One proton and two neutrons in the 0g9/2 shell with a Gaussian force: bounds on the lowest I = 9/2, T = 1/2 level

One proton and two neutrons occupy one j = 9/2 orbit, a finite basis of 20 states, as in the simplest model of ⁸³Nb on a ⁸⁰Zr core. In MeV,
H = −2 n₀ − 1.85 n₁ − 1.62 n₂ − 1.38 n₃ − 1.17 n₄ − 1.03 n₅ − 0.94 n₆ − 0.94 n₇ − 1.04 n₈ − 1.58 n₉,
where n_J counts the pairs of angular momentum J = 0, …, 9 (isospin 1 for even J, 0 for odd). The pair energies come, scaled and rounded, from an attraction ∝ exp(−r²/μ²) that is the same in all partial waves, with μ = 1.5 in units of the oscillator length. Bound E, the lowest of the three levels with total spin I = 9/2 and isospin T = 1/2.

After allowing for any numerical error, bounds are rounded outwards (lower ones down, upper ones up), and the certificate's collected terms down. Gaps and percentages come from the printed numbers.

⟨H⟩ depends only on the mean n_J ≥ 0, so minimizing it under any conditions that every state obeys bounds E from below. There are 3·2/2 = 3 pairs, so E ≥ 3·(−2) = −6. Written as a sum over pairs, T² fixes Y = n₀ + n₂ + n₄ + n₆ + n₈ at T(T + 1)/2 + 3·3·1/8 = 3/2. Likewise I² fixes X = 2 n₁ + 6 n₂ + 12 n₃ + 20 n₄ + 30 n₅ + 42 n₆ + 56 n₇ + 72 n₈ + 90 n₉ at I(I + 1) + 3·1·j(j + 1) = 99/4 + 297/4 = 99. These sum rules give −5.481, at n₀ = 3/2, n₁ = 9/22 and n₉ = 12/11.

The square of the rank-k multipole operator (k = 2, …, 9) can't be negative. Recoupled into pairs, it is G_k = 3 + 2 Σ R_k(J) n_J ≥ 0, with R_k(J) = −10(−1)^J{9/2 9/2 J; 9/2 9/2 k} (a 6j symbol). The isovector one (k ≥ 1) is G′_k = 9 + 2 (Σ_(J even) − 3 Σ_(J odd)) R_k(J) n_J ≥ 0. The SO(5) quasi-spin Casimir gives n₀ = [(3 − v)(23 − v)/4 + t(t + 1) − 3/4]/10 at seniority v and reduced isospin t. State counting allows (v, t) = (1, 1/2) and (3, 1/2), with n₀ = 11/10 and 0, so n₀ ≤ 11/10.

Of these 18 inequalities the minimum violates two. Each step imposes the violated one that raises the bound most. Bounds come from the unrounded minima.
1. Imposing n₀ ≤ 11/10 gives E ≥ −5.336, at n₀ = 11/10, n₁ = 24/55, n₂ = 2/5 and n₉ ≈ 1.06. In its place, G₅ (which was −0.23) would give −5.448.
Now all 18 hold. For a certificate, subtract the conditions with rounded multipliers, collect terms, and give all 3 pairs the lowest coefficient:
H ≥ H − 0.36 (11/10 − n₀) − 0.22 (Y − 3/2) − 0.0031 (X − 99)
≥ 0.2409 − 1.8600 n₀ − 1.8562 n₁ − 1.8586 n₂ − 1.4172 n₃ − 1.4520 n₄ − 1.1230 n₅ − 1.2902 n₆ − 1.1136 n₇ − 1.4832 n₈ − 1.8590 n₉
≥ 0.2409 − 3·1.8600 ≥ −5.340. The unrounded certificate, which isn't printed, proves the stronger −5.336.
Leaving out one group at a time, the linear program falls to −5.448 without seniority, and can spare the G′_k, the even-rank G_k or the odd-rank G_k.

Trial states in this sector bound E from above. The one of seniority 1, with n_J ≈ 1.10, 0.08, 0.05, 0.19, 0.08, 0.30, 0.12, 0.41, 0.15, 0.52, gives E ≤ −4.568. One of greatest G₂, with n_J ≈ 0.60, 0.38, 0.81, 0.11, 0.09, 0.01, 0.002, 0.001, 2×10⁻⁵, 1.00, gives E ≤ −5.062. The best I = 9/2, T = 1/2 vector in 25 determinants (9 ms), with n_J ≈ 0.65, 0.38, 0.74, 0.11, 0.10, 0.01, 0.01, 0.01, 0.0004, 0.99, gives E ≤ −5.067. The best vector's excess of 0.273 MeV over −5.340 comes from the certificate's terms (multiplier times value in the unrounded state), led by 0.36·0.445 for (11/10 − n₀) (59%), 0.4428·0.110 for n₃ (18%), 0.408·0.0992 for n₄ (15%), 0.737·0.0125 for n₅ (3%) and 0.7464·0.00839 for n₇ (2%).

For O of the form a†a†a† (T1) or a†a†a (T2), the three-body terms of O†O + OO† ≥ 0 cancel, which leaves 49 matrix conditions on the n_J, of size ≤ 10. Step 1 satisfies them all, so they gain nothing.
conditions | E ≥ | gap | time
sum rules | −5.481 | 28% | <1 ms
linear program | −5.336 | 18% | 2 ms
+ T1 | −5.336 | 18% | 20 ms
+ T2 | −5.336 | 18% | 70 ms
Gaps to the upper bound are shares of the 1.456 MeV of binding below −3.611, the mean energy of all T = 1/2 states. So −5.336 ≤ E ≤ −5.067 MeV, with the lower bound from the unrounded certificate.

Nearby spins have these numbers of levels, two lower bounds and upper bound.
I | levels | linear program | + T1, T2 | E ≤
1/2 | 1 | −5.02 | −5.02 | −3.29
3/2 | 1 | −5.01 | −5.01 | −3.45
5/2 | 2 | −4.99 | −4.99 | −3.73
7/2 | 3 | −4.97 | −4.97 | −4.14
9/2 | 3 | −5.34 | −5.34 | −5.06
11/2 | 3 | −4.91 | −4.91 | −4.58
13/2 | 3 | −4.87 | −4.87 | −4.21
15/2 | 2 | −4.81 | −4.78 | −3.85
The lowest T = 1/2 level lies at or below −5.06. Run on all 13 possible spins, listed or not, the linear program proves that it has I = 9/2, the least bound among the rest being −5.02 at I = 1/2.